Is the CCSD density matrix that of any state? 1H-1,2,4-triazole (C₂H₃N₃) with C2–H2 at 2.1 Å, (8e, 8o)

The model geometry is planar Cs, with these bond lengths in Å: C1–N1 1.35; C1–N3 1.31; C2–N1 1.31; C2–N2 1.35; N2–N3 1.34; C1–H1 1.07; C2–H2 1.07; N2–H3 1.01. Angles: N3–C1–N1 114°, C2–N1–C1 104°, H1–C1–N1 123°, H2–C2–N1 126°, H3–N2–N3 121°. From there C2–H2 is set to 2.1 Å, the pieces moving rigidly. H is the Coulomb Hamiltonian of 8 electrons in the 8 natural orbitals of a ¹A′ CASSCF/6-31G solution, with 14 inner orbitals (13 a′, 1 a″) kept full. This finite model is defined by its integrals in double precision, and its lower bounds say nothing about the continuum.

Orbitals (Cs labels; main atomic weights):
1 (a′): σ(N2–H3); N2 2p 48%, H3 1s 35%
2 (a″): π(C1–N1, C2–N1); N1 2p 47%, C1 2p 35%
3 (a″): π(C2–N1, C1–N3); N3 2p 43%, C2 2p 29%
4 (a′): σ(C2–H2); H2 1s 47%, C2 2p 36%
5 (a′): σ*(C2–H2); H2 1s 53%, C2 2p 29%
6 (a″): π*(C–N, N–N); N3 2p 33%, C2 2p 28%, C1 2p 19%
7 (a″): π*(C1–N1, C2–N1); N1 2p 39%, C1 2p 30%, C2 2p 22%
8 (a′): σ*(N2–H3); H3 1s 59%, N2 2p 22%

The determinant Φ with occupations |22220000⟩ lies at −240.4645 hartree. E is H's lowest singlet eigenvalue, in millihartree (mEh) from there, and −E will be called the correlation energy. Which positivity conditions do the CCSD moments break, and does that take the CCSD energy below E?

Energy bounds are rounded outwards (lower ones down, upper ones up), and the Hartree–Fock, MP2, CCSD and CCSD(T) energies towards E. The bounds' gaps, and the percentages that follow, come from the printed numbers.

⟨H⟩ is linear in the one- and two-electron density matrices (the moments), so its minimum under conditions that every state obeys is a lower bound, here certified in interval arithmetic. The minimizing moments are called the optimum. With annihilators a, occupations n = a†a and their total N, ⟨B†B⟩ ≥ 0 for any linear combination B of monomials aa (D), a†a† (Q) or a†a (G). For aaa (T1) or a†aa (T2), the three-electron terms cancel in ⟨B†B + BB†⟩ ≥ 0. The moments are spin-invariant, and obey the sum rules ⟨X(N − 8)⟩ = ⟨XS_z⟩ = 0 for X = 1 or a†a.

Full CI (900 ¹A′ functions) gives a state Ψ with the leading weights |22220000⟩ 0.788, |22202000⟩ 0.118, |22020200⟩ 0.024, |21120110⟩ 0.021, |20220020⟩ 0.011, |02220002⟩ 0.0065. Ψ proves E ≤ −152.358 and is numerically exact, so a lower bound's gap to that is its own slack. MP2, CCSD (iterated from the CISD amplitudes) and CCSD(T) are floating-point values for the same H, on the restricted Hartree–Fock solution that Φ relaxes to. Its HOMO–LUMO gap is 0.42 hartree. In mEh from Φ, it lies at −0.931, MP2 at −86.088, CCSD at −151.989 and CCSD(T) at −152.445.

The CCSD moments are symmetrized matrix elements between its left (Λ) and right states. They obey the sum rules and give its energy, but since the two states differ, squares need not be positive. Like the optima, they are uncertified. In this selection, n with no arrow counts both spins, and S is an orbital's spin.
rounded mean of | Ψ | CCSD | DQG+T1+T2 | DQG
n₁ | 1.983 | 1.983 | 1.983 | 1.982
n₂ | 1.938 | 1.937 | 1.937 | 1.923
n₃ | 1.897 | 1.897 | 1.896 | 1.883
n₄ | 1.730 | 1.728 | 1.730 | 1.725
n₅ | 0.270 | 0.272 | 0.270 | 0.282
n₆ | 0.097 | 0.097 | 0.098 | 0.108
n₇ | 0.069 | 0.069 | 0.070 | 0.078
n₈ | 0.017 | 0.017 | 0.017 | 0.018
a†₅↑a†₅↓a₄↓a₄↑ | −0.334 | −0.335 | −0.333 | −0.335
a†₆↑a†₆↓a₃↓a₃↑ | −0.164 | −0.167 | −0.165 | −0.169
a†₇↑a†₇↓a₂↓a₂↑ | −0.116 | −0.118 | −0.117 | −0.146
S₂·S₃ | −0.015 | −0.016 | −0.016 | −0.012
S₆·S₇ | −0.014 | −0.014 | −0.014 | −0.007

An eigenvalue is the least value of a condition's mean square over B with coefficients of norm 1. For the CCSD moments:
condition | eigenvalue | its operator B
D | −0.00080 | 0.59 a₆↓a₅↑ − 0.59 a₆↑a₅↓ + 0.37 a₇↓a₅↑ − 0.37 a₇↑a₅↓ + …
Q | −0.00076 | 0.60 a†₃↑a†₄↓ − 0.60 a†₃↓a†₄↑ + 0.36 a†₂↑a†₄↓ − 0.36 a†₂↓a†₄↑ + …
G | −0.0016 | 0.46 a†₃↑a₆↑ + 0.46 a†₃↓a₆↓ − 0.41 a†₄↑a₅↑ − 0.41 a†₄↓a₅↓ + 0.22 a†₃↑a₇↑ + …
T1 | −0.00005 | 0.52 a₇↑a₃↑a₂↓ − 0.43 a₇↑a₃↓a₂↑ + 0.41 a₇↑a₂↓a₂↑ − 0.39 a₆↑a₂↓a₂↑ − 0.35 a₇↑a₃↓a₃↑ + …
T2 | −0.0041 | 0.51 n₅↑a₄↑ + 0.50 n₅↓a₄↑ − 0.47 a†₄↓a₅↓a₅↑ − 0.36 n₄↓a₄↑ + 0.14 n₆↓a₄↑ + …

CCSD violates D, for example on orbitals 4 [σ(C2–H2)] and 5 [σ*(C2–H2)]. Take B₁ = a₄↓a₄↑ and B₂ = a₅↓a₅↑.
rounded mean of | Ψ | CCSD
B₁†B₁ = n₄↑n₄↓ | 0.85985 | 0.85820
B₂†B₂ = n₅↑n₅↓ | 0.12983 | 0.13039
B₁†B₂ = a†₄↑a†₄↓a₅↓a₅↑ | −0.33401 | −0.33499
In the last column the cross term's size exceeds the Cauchy–Schwarz limit √(0.85820×0.13039) = 0.33452. For B = 2B₁ + 5B₂, ⟨B†B⟩ = 4×0.85820 + 25×0.13039 − 20×0.33499 = −0.00725, against 0.00495 in Ψ.

CCSD violates Q, for example on orbitals 4 [σ(C2–H2)] and 5 [σ*(C2–H2)]. Take B₁ = a†₅↑a†₅↓ and B₂ = a†₄↑a†₄↓.
rounded mean of | Ψ | CCSD
B₁†B₁ = (1−n₅↑)(1−n₅↓) = 1 − n₅↑ − n₅↓ + n₅↑n₅↓ | 0.85990 | 0.85823
B₂†B₂ = (1−n₄↑)(1−n₄↓) = 1 − n₄↑ − n₄↓ + n₄↑n₄↓ | 0.12987 | 0.13042
B₁†B₂ = a₅↓a₅↑a†₄↑a†₄↓ = a†₄↑a†₄↓a₅↓a₅↑ | −0.33401 | −0.33499
In the last column the cross term's size exceeds the Cauchy–Schwarz limit √(0.85823×0.13042) = 0.33456. For B = 2B₁ + 5B₂, ⟨B†B⟩ = 4×0.85823 + 25×0.13042 − 20×0.33499 = −0.00638, against 0.00615 in Ψ.

CCSD violates G, for example on orbitals 3 [π(C2–N1, C1–N3)], 4 [σ(C2–H2)], 5 [σ*(C2–H2)], 6 [π*(C–N, N–N)] and 7 [π*(C1–N1, C2–N1)]. Take B₁ = a†₇↓a₄↓, B₂ = a†₆↓a₄↓ and B₃ = a†₃↑a₅↑.
rounded mean of | Ψ | CCSD
B₁†B₁ = n₄↓(1−n₇↓) = n₄↓ − n₄↓n₇↓ | 0.83621 | 0.83097
B₂†B₂ = n₄↓(1−n₆↓) = n₄↓ − n₄↓n₆↓ | 0.82488 | 0.81745
B₃†B₃ = (1−n₃↑)n₅↑ = n₅↑ − n₃↑n₅↑ | 0.00897 | 0.00263
B₁†B₂ = −n₄↓a†₆↓a₇↓ | 0.00114 | 0.00121
B₁†B₃ = a†₄↓a₇↓a†₃↑a₅↑ = a†₃↑a†₄↓a₇↓a₅↑ | −0.02269 | −0.02084
B₂†B₃ = a†₄↓a₆↓a†₃↑a₅↑ = a†₃↑a†₄↓a₆↓a₅↑ | −0.03860 | −0.04315
For B = B₁ + 2B₂ + 34B₃, the last column gives ⟨B†B⟩ = 0.83097 + 4×0.81745 + 1156×0.00263 + 4×0.00121 − 68×0.02084 − 136×0.04315 = −0.13963, against 7.71709 in Ψ.

The lower bounds L are:
conditions | L | gap over −E | seconds
DQ | −626.651 | 311% | 0.3
DQG | −163.846 | 7.5% | 0.4
DQG+T1 | −154.686 | 1.5% | 0.9
DQG+T1+T2 | −152.679 | 0.21% | 9.4
Each comes with an identity ⟨H⟩ − L = a sum of squares, which holds for any moments that obey the sum rules. Split by condition, the certificates found give, in mEh:
certificate | moments | D | Q | G | T1 | T2 | rounding | ⟨H⟩ − L
DQ | Ψ | 240.106 | 234.186 | – | – | – | 0.001 | 474.293
DQ | CCSD | 240.703 | 233.959 | – | – | – | 0.000 | 474.662
DQG | Ψ | 2.927 | 1.435 | 7.124 | – | – | 0.002 | 11.488
DQG | CCSD | 2.754 | 1.334 | 7.769 | – | – | 0.000 | 11.857
DQG+T1 | Ψ | 0.232 | 0.117 | 0.962 | 1.016 | – | 0.001 | 2.328
DQG+T1 | CCSD | −0.003 | −0.066 | 1.545 | 1.220 | – | 0.001 | 2.697
DQG+T1+T2 | Ψ | 0.013 | 0.012 | 0.114 | 0.002 | 0.179 | 0.001 | 0.321
DQG+T1+T2 | CCSD | −0.047 | −0.020 | 0.296 | 0.015 | 0.446 | 0.000 | 0.690

CCSD is at least 0.369 mEh above E (about 0.24% of −E), although no state has its moments. CCSD(T) lies within the last pair of printed bounds, which do not say on which side of E it is. MP2 is at least 66.270 mEh above E (about 43% of −E).